Closed-walk bounds for the Γ-matrix Kitaev model on a modulated diamond lattice, K = (3, 2, 1, 3)

Spins 3/2, each with five anticommuting Hermitian matrices Γ that square to 1, sit on an infinite diamond lattice with a periodic pattern of couplings. Its 3D cell has eight sites (A1, A2, B1, B2, C1, C2, D1, D2), and B2(0,1,0) is B2 shifted by (0,1,0) cells. Each cell's 16 bonds form four symmetry classes:
class 1, K₁ = 3: A1–B1, A1–B2, A2–B1, A2–B2(0,1,0) (making chains)
class 2, K₂ = 2: C1–D1, C1–D2(0,1,−1), C2–D1(0,−1,1), C2–D2(1,0,0) (making chains)
class 3, K₃ = 1: A1–D1(−1,0,0), A1–D2, A2–D1, A2–D2(1,1,0) (making chains)
class 4, K₄ = 3: B1–C1(0,0,1), B1–C2, B2–C1, B2–C2(−1,0,−1) (making chains)
A site uses a different Γ for each of its bonds in H = Σ K ΓᵢΓⱼ. Bound the ground-state energy per site, e, without assuming a flux sector.

Bounds are rounded outwards (lower ones down, upper ones up). Gaps come from the printed bounds.

Kitaev's mapping turns H into free Majorana fermions with conserved bond signs uᵢⱼ = −uⱼᵢ = ±1. For the best signs, e = −⟨|ε|⟩/2, averaged over the eigenvalues ε of Mᵢⱼ = iKuᵢⱼ. Row sums show |ε| ≤ 12. The moments μₙ = ⟨εⁿ⟩ count closed walks, and odd loops cancel against their reverses. Let w₁, w₂, w₃, w₄ be the mean product of iu around these loops, from −1 (π flux) to 1:
w₁: A1–B1–A2–D1–C1–B2, four hexagons a cell
w₂: A1–B1–C1(0,0,1)–B2(0,0,1)–C2(−1,0,0)–D2, four hexagons a cell
w₃: A1–B1–C2–D1(0,−1,1)–C1(0,−1,1)–D2, four hexagons a cell
w₄: A1–B1–C1(0,0,1)–D2(0,1,0)–A2(−1,0,0)–D1(−1,0,0), four hexagons a cell
With ΣK² = 20 at A1, 36 at B1, 26 at C1 and 10 at D1,
  μ₂ = 23
  μ₄ = 1057
  μ₆ = 57602 + 972w₁ + 972w₂ + 432w₃ + 108w₄
  μ₈ = 3378553 + 138672w₁ + 146448w₂ + 55872w₃ + 13968w₄ + 28584v
where −1 ≤ v ≤ 1 averages the 24 further loops a cell that 8 steps can trace.

Cauchy–Schwarz gives e ≥ −√μ₂/2 ≥ −2.3980. An even polynomial that touches t = |ε| from above at 3 and 8 uses more:
  83520 + 13465t² − 170t⁴ + t⁶ − 63888t = (t − 3)²(t − 8)²(145 + 22t + t²) ≥ 0.
Averaging gives 63888⟨|ε|⟩ ≤ 271127 + 972w₁ + 972w₂ + 432w₃ + 108w₄, which is at most 273611, at w₁ = 1, w₂ = 1, w₃ = 1 and w₄ = 1. So e ≥ −273611/127776 > −2.1414.

For a trial sector, take u = 1 along each bond as listed, but −1 on A1–B2, C1–D1, A1–D1(−1,0,0) and B2–C1, repeated in every cell. Then w₁ = 1, w₂ = 1, w₃ = 1 and w₄ = 1, and this sector has μ₄ = 1057 and μ₆ = 60086. Hölder's inequality gives e ≤ −√(μ₂³/μ₄)/2 ≤ −1.6963, and polynomials under |ε| of degree 8, 12 and 32 give −1.9032, −1.9781 and −2.0465. An uncertified band sum is −2.0587.

Any even polynomial above |ε| on [0, 12] bounds e from below once every loop is given its worst flux. A linear program picks one of each degree, and Sturm's theorem checks it. The last two columns describe the uncertified optimum, and like the gap they use the loop relations.
degree | loop types | e ≥ | with loop relations | relative gap to −2.0465 | touches at t | w₁, w₂, w₃, w₄
2 | 0 | −2.3980 | −2.3980 | 17% | 4.8 | –
4 | 0 | −2.2923 | −2.2923 | 12% | 4.3, 12.0 | –
6 | 4 | −2.1395 | −2.1395 | 4.5% | 2.9, 7.7 | 1, 1, 1, 1
8 | 16 | −2.1292 | −2.1253 | 3.9% | 2.7, 7.5, 12.0 | 1, 1, 1, 1
10 | 64 | −2.1096 | −2.0956 | 2.4% | 2.3, 6.1, 8.5 | 1, 1, 1, 1
12 | 296 | −2.1092 | −2.0911 | 2.2% | 2.2, 5.8, 8.3, 12.0 | 1, 1, 1, 1
The 7310 loop relations at degree 12 are among the linear inequalities that follow when two loops' signs fix that of a third.

The best lower bound is the table's entry for degree 12 with loop relations, from a separate polynomial that isn't printed. So −2.0911 ≤ e ≤ −2.0465. The 0.0446 between the bounds is too wide for this energy argument to fix the sign of w₁, w₂ or w₃. Only w₁, w₂ and w₃ were tested in this way.